Two-dimensional He, odd under reflection: finding a lower bound with a short, complete proof

Electrons 1 and 2 move in the xy plane around a fixed nucleus of charge 2. Their distances from it are a and b, and from each other u, and ∇ acts on the coordinates of both. E is the lowest level with orbital angular momentum 0 whose spatial wave function is odd under y → −y. In atomic units
  H = −∇²/2 + V, with V = −2/a − 2/b + 1/u.
A large variational calculation gives E ≈ −1.27364 (computed), and the continuum for this symmetry starts at −8/9 (the symmetry rules out s orbitals). The task is to prove a lower bound without a basis set.

The configurations are |a − b| ≤ u ≤ a + b. The cosines of the triangle's angles at 1, 2 and the nucleus are c₁ = (a² + u² − b²)/(2au), c₂ = (b² + u² − a²)/(2bu) and c = (a² + b² − u²)/(2ab). The Cartesian coordinates x₁, y₁, x₂, y₂ are measured from the nucleus. The lowest state is unique and has no nodes beyond those that its symmetry forces, so it is χ times a function of a, b and u that is symmetric in a and b, where χ = x₁y₂ − y₁x₂. As ∇²χ = 0, ∇²(χf) = χΔf, where Δf = ∇²f + 2∇χ·∇f/χ. Then
  |∇a|² = 1, |∇b|² = 1, |∇u|² = 2, ∇a·∇b = 0, ∇a·∇u = c₁, ∇b·∇u = c₂, Δa = 3/a, Δb = 3/b, Δu = 6/u.

The local energy of φ = χ exp(−S) is
  W = Hφ/φ = V + ΔS/2 − |∇S|²/2.
For any state ψ of this form, integration by parts gives ⟨ψ|H − W|ψ⟩ = ∫|∇ψ − ψ∇φ/φ|²/2 ≥ 0, so E ≥ inf W (Barta's inequality). Here S must be finite inside the region. It may have cusps, but no kink across a surface, which would add a delta function to W. To be checked by hand, the proof must be short, so allow at most 40 terms in the numerator of W minus a constant, as one fraction in a, b and u. Limits are for ε → 0⁺. Proved bounds are rounded outwards.

A beam search adds simple terms to S one at a time, within that limit, with constants sized from the variational calculation. At each step it keeps up to three forms of S, judged by their gap to the computed E and the length of the numerator, and in all it tries about 40. The steps below retrace the winning form, and show in hindsight that all but the last fall short of the final bound. Each new term is compared with others that are picked afterwards, from those that do clearly worse, or from the best few of those that are too long for the search.

Start with S = α(a + b), for which
  W = (3α − 4)/(2a) + (3α − 4)/(2b) + 1/u − α².
A search over simple configurations finds a few that bound inf W from above.
  At a = 1/ε + ε, b = ε, u = 1/ε (electron 2 at the nucleus, electron 1 far away, in line on the same side of the nucleus), εW tends to C₁ = 3α/2 − 2, which must not be negative.
  At a = 2/ε, b = 1/ε, u = 1/ε (both far away, in line on the same side of the nucleus), W tends to W₁ = −α².
So inf W ≤ W₁ + 2C₁ = −α² + 3α − 4 = −7/4 − (2α − 3)²/4. Whatever the coefficients, that is at most −1.75.

Some candidates for a term βf, with all the coefficients optimized (computed):
  f | terms in the numerator | best β | inf W
  ab/(a + b) | 16 | 0.20 | −1.54
  au/(a + u) + bu/(b + u) | 92 | 0.25 | −1.71
  ln(5 + a²) + ln(5 + b²) | 36 | no gain (meaning under about 1% of what is left to gain)
Another candidate within the limit, ab/(a + b + u), does better at this step. But the winning form has f = ab/(a + b), for which Δf = 3a/(b(a + b)) + 3b/(a(a + b)) − 5a/(a + b)² − 5b/(a + b)² + 4ab/(a + b)³, so that S = α(a + b) + βab/(a + b).
The optimum has α ≈ 1.14 and β ≈ 0.201. To leave room to round the coefficients, aim for E ≥ −1.57.

Round the coefficients to fractions one at a time, optimizing the rest again. Repeat with larger denominators, and keep the shortest proof found. With S = 17(a + b)/15 + 13ab/(60(a + b)),
  ∂S/∂a = 17/15 + 13b/(60(a + b)) − 13ab/(60(a + b)²) = (68a² + 136ab + 81b²)/(60(a + b)²)
  ∂S/∂b = 17/15 + 13a/(60(a + b)) − 13ab/(60(a + b)²) = (81a² + 136ab + 68b²)/(60(a + b)²)
  ∂S/∂u = 0
  ΔS = 17/(5a) + 17/(5b) + 13a/(20b(a + b)) + 13b/(20a(a + b)) − 13a/(12(a + b)²) − 13b/(12(a + b)²) + 13ab/(15(a + b)³)
Multiply W + 1.57 by D = 7200abu(a + b)⁴, which is positive, one part at a time:
  D(V + 1.57) = 7200a⁵b − 14400a⁵u + 28800a⁴b² − 72000a⁴bu + 43200a³b³ − 144000a³b²u + 28800a²b⁴ − 144000a²b³u + 7200ab⁵ − 72000ab⁴u − 14400b⁵u + 11304a⁵bu + 45216a⁴b²u + 67824a³b³u + 45216a²b⁴u + 11304ab⁵u
  DΔS/2 = 14580a⁵u + 64320a⁴bu + 123180a³b²u + 123180a²b³u + 64320ab⁴u + 14580b⁵u
  D|∇S|²/2 = abu(68a² + 136ab + 81b²)² + abu(81a² + 136ab + 68b²)²
    = 11185a⁵bu + 40528a⁴b²u + 59024a³b³u + 40528a²b⁴u + 11185ab⁵u
  N = D(W + 1.57) = 7200a⁵b + 180a⁵u + 28800a⁴b² − 7680a⁴bu + 43200a³b³ − 20820a³b²u + 28800a²b⁴ − 20820a²b³u + 7200ab⁵ − 7680ab⁴u + 180b⁵u + 119a⁵bu + 4688a⁴b²u + 8800a³b³u + 4688a²b⁴u + 119ab⁵u
Take out squares, and factors that can't be negative in any configuration:
  N = 40b³u(2b − 3a)² + 40a³u(2a − 3b)² + 60ab(120a³ + 353a²b + 353ab² + 120b³)(a + b − u) + 20a⁵u + 420a⁴b² + 840a³b³ + 420a²b⁴ + 20b⁵u + 119a⁵bu + 4688a⁴b²u + 8800a³b³u + 4688a²b⁴u + 119ab⁵u
In the final forms, every term is a product of squares and of factors that are nonnegative in the allowed ranges, so W ≥ −1.57 everywhere, and E ≥ −1.57.